Seven quantum particles joined as a network of 11 bonds: bounds from springs

Seven distinguishable particles of mass 1 move in the three-dimensional continuum at zero total momentum. They are bonded along 16, 17, 26, 27, 34, 36, 37, 45, 56, 57, 67, and H = Σpᵢ²/2mᵢ + Σ_bonds v(r), with ħ = 1. Bound the ground-state energy E for v = −1/r and v = r^(3/2).

Bounds are rounded outwards (lower ones down, upper ones up), and the constants in their formulas in the safe direction. Percentages come from the printed numbers.

If the kinetic energy is at least Σap², with each p conjugate to its bond, then E is at least the sum of the lowest levels e(a) of ap² + v. The naive split divides each particle's 1/2m equally among its bonds. Any springs kr²/2 on the bonds give a split that wastes nothing: if their ground state has ⟨r²⟩ = (3/2)D on a bond, then a = kD²/2 and p = Σₗ⟨rₗ·r⟩pₗ/⟨r²⟩ (optimized Hall–Post). In the tables D, a and e are rounded down in turn, and sums count each bond of a row. For k = 1 the normal modes' z = ω² solve (z − 2)(z − 3)(z − 6)(z³ − 11z² + 34z − 28) = 0, and are 1.32, 2, 3, 3.36, 6, 6.32, so Σω = ΣD ≈ 11.09.
bonds | naive a | D | a
16, 17, 26, 27 | 1/4 + 1/10 = 7/20 | 1.039508 | 0.540288
34, 45 | 1/6 + 1/4 = 5/12 | 1.130139 | 0.638607
36, 37, 56, 57 | 1/6 + 1/10 = 4/15 | 0.964095 | 0.464739
67 | 1/10 + 1/10 = 1/5 | 0.816496 | 0.333332

For v = −1/r, scaling gives e(a) = −0.25/a. The best springs obey k ∝ 1/D^(3/2), solved by iteration (0.06 s) and rounded.
bond | naive e | e at k = 1 | tuned k | D | a | e
16 (×4) | −0.7143 | −0.4628 | 0.6 | 1.3085 | 0.5136 | −0.4868
34 (×2) | −0.6000 | −0.3915 | 0.42 | 1.6542 | 0.5746 | −0.4351
36 (×4) | −0.9375 | −0.5380 | 0.72 | 1.1595 | 0.4839 | −0.5167
67 | −1.2500 | −0.7501 | 1 | 0.9284 | 0.4309 | −0.5802
Summing over bonds gives E ≥ −9.0572 (naive), −5.5363 (k = 1) and −5.4644 (tuned k). Parabolas α + 0.135 kr²/2 that touch v lie above it, so envelope theory gives Σα + (3/2)Σω ≤ −7.2767 + 13.1972 × √0.135, and E ≤ −2.4277. A Gaussian with variances sD has ⟨H⟩ ≤ 3.2993/s − 7.8226/√s, so E ≤ −4.6368 at s = 0.712. Write it as exp(−ρ²/4s). Any function of this hyperradius ρ sees at most −0.73318∇² − 31.782/ρ in 18 dimensions, the operator that reproduces those terms, so E ≤ −4.7670.
Thus −5.4644 ≤ E ≤ −4.7670. Relative to the best upper bound, the three splits fall short by 90%, 16% and 15%, and the envelope misses by 49%. Tuning the springs closes 9% of the gap left at k = 1.

For v = r^(3/2), scaling gives e(a) ≥ 2.70809 a^(3/7). The best springs obey k ∝ 1/D^(1/4), solved by iteration (0.06 s) and rounded.
bond | naive e | e at k = 1 | tuned k | D | a | e
16 (×4) | 1.726 | 2.08005 | 0.94 | 1.069051 | 0.537148 | 2.07486
34 (×2) | 1.860 | 2.23455 | 0.92 | 1.173440 | 0.633402 | 2.22673
36 (×4) | 1.536 | 1.95001 | 0.96 | 0.985778 | 0.466443 | 1.95307
67 | 1.358 | 1.69114 | 1 | 0.830454 | 0.344826 | 1.71589
Summing over bonds gives E ≥ 18.126 (naive), 22.28048 (k = 1) and 22.28107 (tuned k). Parabolas α + 1.49 kr²/2 that touch v lie above it, so envelope theory gives Σα + (3/2)Σω ≤ 3.292 + 16.192 × √1.49, and E ≤ 23.057. A Gaussian with variances sD has ⟨H⟩ ≤ 4.04798/s + 24.2693 s^(3/4), so E ≤ 22.300 at s = 0.424. Functions of its hyperradius see at most −0.899552∇² + 2.80598 ρ^(3/2) in 18 dimensions, so E ≤ 22.296.
Thus 22.28107 ≤ E ≤ 22.296. Relative to the best upper bound, the three splits fall short by 19%, 0.070% and 0.067%, and the envelope misses by 3.4%. Tuning the springs closes 4% of the gap left at k = 1.